Onsager's lower bound for Kr¹⁸⁺

Kr¹⁸⁺ (argon-like krypton) has 18 electrons and a fixed nucleus, with H = Σᵢ(−½∇ᵢ² − 36/rᵢ) + W (continuum, nonrelativistic, atomic units), where W sums 1/rᵢⱼ over 153 pairs. Bound its lowest energy E by replacing W with a one-electron potential.

Bounds are rounded outwards (lower ones down, upper ones up). Gaps and percentages come from the printed numbers.

The Hartree–Fock determinant [Ne] 3s² 3p⁶ ¹S gives E ≤ −2577.3. Its repulsion, 532.7, is a spherical Hartree energy of 605.2 less X = 72.5 for exchange and self-interaction. Dropping W leaves hydrogenic shells with 2, 8 and 8 electrons, so E ≥ −36²(2/2 + 8/8 + 8/18) = −3168.0.

Smear each electron into a unit cloud ∝ exp(−|x − xᵢ|²/s²). By Newton's theorem two clouds repel by at most 1/rᵢⱼ, and the 18 clouds minus any screening charge σ have positive Coulomb energy, a square that we drop. If σ is a sum of Gaussians with charges q and radii a,

W ≥ Σᵢu(rᵢ) − D,  u(r) = Σq erf(r/√(a² + s²))/r − 1/(√(2π)s),  D = ΣΣqq′/√(π(a² + a′²)).

The electrons are now independent, so E is at least the sum of the 18 lowest levels of −½∇² − 36/r + u, less D. One Gaussian, with q = 15.6, a = 0.19 and s = 0.08, makes u = 15.6 erf(r/√0.0425)/r − 1/(0.08√(2π)) and D = 15.6²/(0.19√(2π)) ≤ 510.99. Sturm counts bound the levels from below, per electron: 1s² −569.10, 2s² −98.52, 2p⁶ −94.49, 3s² −36.80, 3p⁶ −34.72, so E ≥ −2184.10 − 510.99 ≥ −2695.1.

Mean radii run from 0.042 to 0.48, so let each electron take, at each r, the allowed s that makes u largest. Each row refits the parameters (the first four rows start from the later ones), and its gap is measured from −2577.3.

Gaussians in σ | total charge | allowed widths | E ≥ | gap | gap/X | seconds
1 | 15.6 | 0.08 | −2695.1 | 117.8 | 1.62 | 0.9
3 | 18 | 0.073 | −2680.3 | 103.0 | 1.42 | 0.7
3 | 18 | 0.052, 0.15 | −2654.7 | 77.4 | 1.07 | 0.8
3 | 18.1 | 0.039, 0.072, 0.17 | −2648.1 | 70.8 | 0.977 | 0.8
1 | 14.6 | all | −2667.8 | 90.5 | 1.25 | 0.5
2 | 17.4 | all | −2644.0 | 66.7 | 0.920 | 0.5
3 | 17.9 | all | −2641.9 | 64.6 | 0.891 | 2

Of the first row's gap, more Gaussians alone remove 13%, free widths alone 23%, and both 45%.

With the single width 0.073, (q, a) = (1.2, 0.078), (6.9, 0.13), (9.9, 0.39) gives D ≤ 536.56 and, per electron, the lower bounds 1s² −563.01, 2s² −97.82, 2p⁶ −93.01, 3s² −34.52, 3p⁶ −32.49, so E ≥ −2143.70 − 536.56 ≥ −2680.3.

The last row's (q, a) = (1.9, 0.044), (6.6, 0.13), (9.4, 0.41) gives D ≤ 567.12 (the unrounded sum of self-energies near 32.7, 134, 86.0 and cross terms near 103, 48.9, 163). At a few radii, with one term for each Gaussian and the smeared electron's self-energy last, adding the terms as rounded:

r | best s | u(r) | screened charge 36 − ru
0.02 | 0.029 | 39 + 55 + 26 − 14 = 106 | 33.9
0.05 | 0.037 | 29.7 + 52.7 + 25.6 − 10.8 = 97.2 | 31.1
0.1 | 0.054 | 18.2 + 45.2 + 25.2 − 7.4 = 81.2 | 27.9
0.2 | 0.091 | 9.5 + 30.5 + 23.5 − 4.4 = 59.1 | 24.2
0.5 | 0.21 | 3.80 + 13.14 + 16.45 − 1.90 = 31.49 | 20.3
1 | 0.46 | 1.90 + 6.58 + 9.20 − 0.87 = 16.81 | 19.2

Its lowest levels, beside those of the bare nucleus:

subshell | electrons | −36²/2n² | level ≥ | running sum
1s | 2 | −648 | −548.46 | −1096.92
2s | 2 | −162 | −95.96 | −1288.84
2p | 6 | −162 | −90.33 | −1830.82
3s | 2 | −72.0 | −32.02 | −1894.86
3p | 6 | −72.0 | −29.98 | −2074.74

So E ≥ −2074.74 − 567.12 ≥ −2641.9, and the gap of 64.6 is 2.5% of the upper bound's size and 12% of the repulsion. Deleting each Gaussian in turn, without refitting, costs 32, 146 and 89.

Evaluating each step in the determinant splits the gap (uncertified):

source | first row | last row
smearing | 57.7 | 29.3
square: clouds about their mean | 44.0 | 34.5
square: that mean minus σ | 13.5 | 0.1
the rest: orbital relaxation, mesh and rounding | 2.6 | 0.7

The hole energy, u minus the potential of σ, stands in for exchange. Per electron:

orbital | ⟨r⟩ | s there | exchange | hole energy | ratio
1s | 0.042 | 0.034 | −12.3 | −18.4 | 1.5
2s | 0.19 | 0.087 | −4.41 | −7.77 | 1.8
2p | 0.16 | 0.075 | −4.31 | −8.75 | 2.0
3s | 0.48 | 0.20 | −1.83 | −3.43 | 1.9
3p | 0.47 | 0.20 | −1.60 | −3.56 | 2.2

Summed over the determinant's electrons, hole energies overshoot exchange by 12, 33 and 15 in shells n = 1, 2 and 3. The gap is 2.2 times the 3p orbital's binding energy, 28.8.